Masses 1, 1, 2, 2 and 4 with charges 2, 3, 1, 1 and 2 in a 3D trap, at coupling 0.2

In the 3D continuum (ħ = 1), with no exchange symmetry imposed,
H = p₁²/2 + p₂²/2 + p₃²/4 + p₄²/4 + p₅²/8 + r₁² + 3r₂²/2 + r₃²/2 + r₄²/2 + r₅² + 1.2/r₁₂ + 0.4/r₁₃ + 0.4/r₁₄ + 0.8/r₁₅ + 0.6/r₂₃ + 0.6/r₂₄ + 1.2/r₂₅ + 0.2/r₃₄ + 0.4/r₃₅ + 0.4/r₄₅.
Bound the lowest energy E.

Final and intermediate bounds are rounded outwards (lower ones down, upper ones up), with their coefficients rounded in the safe direction. Gaps come from the printed bounds.

1. No repulsion. Dropping the positive repulsion leaves independent oscillators, so E ≥ (3/2)(√2 + √3 + √2/2 + √2/2 + √2/2) ≥ 7.901.

2. Tangents. By convexity in r², g/r ≥ 3g/(2d) − gr²/(2d³):
d = 1.6: 1.2/r₁₂ ≥ 1.125 − 0.293r₁₂²/2
d = 1.7: 0.4/r₁₃ ≥ 0.3529 − 0.082r₁₃²/2
d = 1.7: 0.4/r₁₄ ≥ 0.3529 − 0.082r₁₄²/2
d = 1.5: 0.8/r₁₅ ≥ 0.8 − 0.238r₁₅²/2
d = 1.6: 0.6/r₂₃ ≥ 0.5625 − 0.147r₂₃²/2
d = 1.6: 0.6/r₂₄ ≥ 0.5625 − 0.147r₂₄²/2
d = 1.4: 1.2/r₂₅ ≥ 1.2857 − 0.438r₂₅²/2
d = 2: 0.2/r₃₄ ≥ 0.15 − 0.025r₃₄²/2
d = 1.5: 0.4/r₃₅ ≥ 0.4 − 0.119r₃₅²/2
d = 1.5: 0.4/r₄₅ ≥ 0.4 − 0.119r₄₅²/2
The potential is then at least 5.9915 + Σ Kᵢⱼrᵢ·rⱼ/2, with K = [1.305, 0.293, 0.082, 0.082, 0.238; 0.293, 1.975, 0.147, 0.147, 0.438; 0.082, 0.147, 0.627, 0.025, 0.119; 0.082, 0.147, 0.025, 0.627, 0.119; 0.238, 0.438, 0.119, 0.119, 1.086].

3. A sum of squares. For symmetric B and the mass matrix M, Σ ‖(∇ⱼ + (Br)ⱼ)ψ‖²/(2mⱼ) ≥ 0 says that the kinetic energy plus r·BM⁻¹Br/2 is at least (3/2)Σ Bᵢᵢ/mᵢ. B = [1.12, 0.11, 0.04, 0.04, 0.13; 0.11, 1.39, 0.07, 0.07, 0.22; 0.04, 0.07, 1.09, 0.01, 0.09; 0.04, 0.07, 0.01, 1.09, 0.09; 0.13, 0.22, 0.09, 0.09, 1.99] leaves
K − BM⁻¹B = [0.032675, 0.00695, 0.004575, 0.004575, −0.000075; 0.00695, 0.0138, 0.00185, 0.00185, 0.00215; 0.004575, 0.00185, 0.024375, 0.005575, 0.004125; 0.004575, 0.00185, 0.005575, 0.024375, 0.004125; −0.000075, 0.00215, 0.004125, 0.004125, 0.022575],
which is diagonally dominant, hence nonnegative. Dropping it, E ≥ 5.9915 + (3/2)(1.12 + 1.39 + 1.09/2 + 1.09/2 + 1.99/4) ≥ 12.137.

4. A Gaussian trial state. In exp(−r·Cr/20), ⟨pᵢ²⟩ = 0.15Cᵢᵢ, and each Cartesian component has the covariance 5C⁻¹. A component of rᵢⱼ has the variance σ² = 5(C⁻¹ᵢᵢ + C⁻¹ⱼⱼ − 2C⁻¹ᵢⱼ), and ⟨1/rᵢⱼ⟩ = √(2/π)/σ. Take C = [11, 1, 1, 1, 2; 1, 13, 1, 1, 2; 1, 1, 10, 0, 1; 1, 1, 0, 10, 1; 2, 2, 1, 1, 19], whose leading minors are 11, 142, 1398, 13760, 251560, with C⁻¹ = [23740, −1180, −2040, −2040, −2160; −1180, 19980, −1700, −1700, −1800; −2040, −1700, 25628, 472, −980; −2040, −1700, 472, 25628, −980; −2160, −1800, −980, −980, 13760]/251560.
Kinetic energy: 0.075(11 + 13 + 10/2 + 10/2 + 19/4) ≤ 2.9063
Trap: (15/2)(2·23740 + 3·19980 + 25628 + 25628 + 2·13760)/251560 ≤ 5.5513
Repulsion: √(100624/π)·(1.2/√46080 + 0.4/√53448 + 0.4/√53448 + 0.8/√41820 + 0.6/√49008 + 0.6/√49008 + 1.2/√37340 + 0.2/√50312 + 0.4/√41348 + 0.4/√41348) ≤ 5.2651
So E ≤ 2.9063 + 5.5513 + 5.2651 ≤ 13.723.

Result: 12.137 ≤ E ≤ 13.723. The gap is 27.2% of the trial energy's rise above step 1, 5.822.

Second case. With no exchange symmetry imposed,
H = p₁²/2 + p₂²/2 + p₃²/4 + p₄²/4 + p₅²/8 + r₁² + 3r₂²/2 + r₃²/2 + r₄²/2 + r₅² + 3/r₁₂ + 1/r₁₃ + 1/r₁₄ + 2/r₁₅ + 1.5/r₂₃ + 1.5/r₂₄ + 3/r₂₅ + 0.5/r₃₄ + 1/r₃₅ + 1/r₄₅.

1. No repulsion. Dropping the positive repulsion leaves independent oscillators, so E ≥ (3/2)(√2 + √3 + √2/2 + √2/2 + √2/2) ≥ 7.90.

2. Tangents. By convexity in r², g/r ≥ 3g/(2d) − gr²/(2d³):
d = 1.9: 3/r₁₂ ≥ 2.368 − 0.438r₁₂²/2
d = 2: 1/r₁₃ ≥ 0.75 − 0.125r₁₃²/2
d = 2: 1/r₁₄ ≥ 0.75 − 0.125r₁₄²/2
d = 1.8: 2/r₁₅ ≥ 1.666 − 0.343r₁₅²/2
d = 2: 1.5/r₂₃ ≥ 1.125 − 0.188r₂₃²/2
d = 2: 1.5/r₂₄ ≥ 1.125 − 0.188r₂₄²/2
d = 1.7: 3/r₂₅ ≥ 2.647 − 0.611r₂₅²/2
d = 2: 0.5/r₃₄ ≥ 0.375 − 0.063r₃₄²/2
d = 2: 1/r₃₅ ≥ 0.75 − 0.125r₃₅²/2
d = 2: 1/r₄₅ ≥ 0.75 − 0.125r₄₅²/2
The potential is then at least 12.306 + Σ Kᵢⱼrᵢ·rⱼ/2, with K = [0.969, 0.438, 0.125, 0.125, 0.343; 0.438, 1.575, 0.188, 0.188, 0.611; 0.125, 0.188, 0.499, 0.063, 0.125; 0.125, 0.188, 0.063, 0.499, 0.125; 0.343, 0.611, 0.125, 0.125, 0.796].

3. A sum of squares. B = [0.95, 0.19, 0.07, 0.07, 0.2; 0.19, 1.21, 0.1, 0.1, 0.35; 0.07, 0.1, 0.96, 0.05, 0.09; 0.07, 0.1, 0.05, 0.96, 0.09; 0.2, 0.35, 0.09, 0.09, 1.55] leaves
K − BM⁻¹B = [0.0155, 0.0031, −0.00035, −0.00035, 0.0027; 0.0031, 0.034175, −0.004675, −0.004675, 0.004875; −0.00035, −0.004675, 0.020025, −0.001925, −0.004325; −0.00035, −0.004675, −0.001925, 0.020025, −0.004325; 0.0027, 0.004875, −0.004325, −0.004325, 0.024775],
which is diagonally dominant, hence nonnegative. Dropping it, E ≥ 12.306 + (3/2)(0.95 + 1.21 + 0.96/2 + 0.96/2 + 1.55/4) ≥ 17.56.

4. A Gaussian trial state. Take C = [9, 2, 1, 1, 2; 2, 11, 1, 1, 4; 1, 1, 8, 1, 2; 1, 1, 1, 8, 2; 2, 4, 2, 2, 13], whose leading minors are 9, 95, 744, 5761, 62377, with C⁻¹ = [7427, −1008, −567, −567, −658; −1008, 6545, −217, −217, −1792; −567, −217, 8232, −679, −1008; −567, −217, −679, 8232, −1008; −658, −1792, −1008, −1008, 5761]/62377.
Kinetic energy: 0.075(9 + 11 + 8/2 + 8/2 + 13/4) ≤ 2.344
Trap: (15/2)(2·7427 + 3·6545 + 8232 + 8232 + 2·5761)/62377 ≤ 7.512
Repulsion: √(24950.8/π)·(3/√15988 + 1/√16793 + 1/√16793 + 2/√14504 + 1.5/√15211 + 1.5/√15211 + 3/√15890 + 0.5/√17822 + 1/√16009 + 1/√16009) ≤ 11.001
So E ≤ 2.344 + 7.512 + 11.001 ≤ 20.86.

Result: 17.56 ≤ E ≤ 20.86. The gap is 25.5% of the trial energy's rise above step 1, 12.96.

Third case. With no exchange symmetry imposed,
H = p₁²/2 + p₂²/2 + p₃²/4 + p₄²/4 + p₅²/8 + r₁² + 3r₂²/2 + r₃²/2 + r₄²/2 + r₅² + 6/r₁₂ + 2/r₁₃ + 2/r₁₄ + 4/r₁₅ + 3/r₂₃ + 3/r₂₄ + 6/r₂₅ + 1/r₃₄ + 2/r₃₅ + 2/r₄₅.

1. No repulsion. As in the last case.

2. Tangents. By convexity in r², g/r ≥ 3g/(2d) − gr²/(2d³):
d = 2.2: 6/r₁₂ ≥ 4.090 − 0.564r₁₂²/2
d = 2.3: 2/r₁₃ ≥ 1.304 − 0.165r₁₃²/2
d = 2.3: 2/r₁₄ ≥ 1.304 − 0.165r₁₄²/2
d = 2.1: 4/r₁₅ ≥ 2.857 − 0.432r₁₅²/2
d = 2.2: 3/r₂₃ ≥ 2.045 − 0.282r₂₃²/2
d = 2.2: 3/r₂₄ ≥ 2.045 − 0.282r₂₄²/2
d = 2.1: 6/r₂₅ ≥ 4.285 − 0.648r₂₅²/2
d = 2: 1/r₃₄ ≥ 0.75 − 0.125r₃₄²/2
d = 2.2: 2/r₃₅ ≥ 1.363 − 0.188r₃₅²/2
d = 2.2: 2/r₄₅ ≥ 1.363 − 0.188r₄₅²/2
The potential is then at least 21.406 + Σ Kᵢⱼrᵢ·rⱼ/2, with K = [0.674, 0.564, 0.165, 0.165, 0.432; 0.564, 1.224, 0.282, 0.282, 0.648; 0.165, 0.282, 0.24, 0.125, 0.188; 0.165, 0.282, 0.125, 0.24, 0.188; 0.432, 0.648, 0.188, 0.188, 0.544].

3. A sum of squares. B = [0.72, 0.3, 0.1, 0.1, 0.31; 0.3, 1.01, 0.17, 0.17, 0.43; 0.1, 0.17, 0.56, 0.14, 0.14; 0.1, 0.17, 0.14, 0.56, 0.14; 0.31, 0.43, 0.14, 0.14, 0.93] leaves
K − BM⁻¹B = [0.031575, −0.005325, −0.00385, −0.00385, −0.006275; −0.005325, 0.038775, 0.00575, 0.00575, −0.003075; −0.00385, 0.00575, 0.0296, 0.0028, 0.00235; −0.00385, 0.00575, 0.0028, 0.0296, 0.00235; −0.006275, −0.003075, 0.00235, 0.00235, 0.027175],
which is diagonally dominant, hence nonnegative. Dropping it, E ≥ 21.406 + (3/2)(0.72 + 1.01 + 0.56/2 + 0.56/2 + 0.93/4) ≥ 25.18.

4. A Gaussian trial state. Take C = [7, 3, 1, 1, 3; 3, 10, 2, 2, 4; 1, 2, 6, 1, 2; 1, 2, 1, 6, 2; 3, 4, 2, 2, 10], whose leading minors are 7, 61, 340, 1875, 14040, with C⁻¹ = [2460, −510, −60, −60, −510; −510, 1875, −330, −330, −465; −60, −330, 2604, −204, −330; −60, −330, −204, 2604, −330; −510, −465, −330, −330, 1875]/14040.
Kinetic energy: 0.075(7 + 10 + 6/2 + 6/2 + 10/4) ≤ 1.913
Trap: (15/2)(2·2460 + 3·1875 + 2604 + 2604 + 2·1875)/14040 ≤ 10.419
Repulsion: √(5616/π)·(6/√5355 + 2/√5184 + 2/√5184 + 4/√5355 + 3/√5139 + 3/√5139 + 6/√4680 + 1/√5616 + 2/√5139 + 2/√5139) ≤ 18.298
So E ≤ 1.913 + 10.419 + 18.298 = 30.63.

Result: 25.18 ≤ E ≤ 30.63. The gap is 24.0% of the trial energy's rise above step 1, 22.73.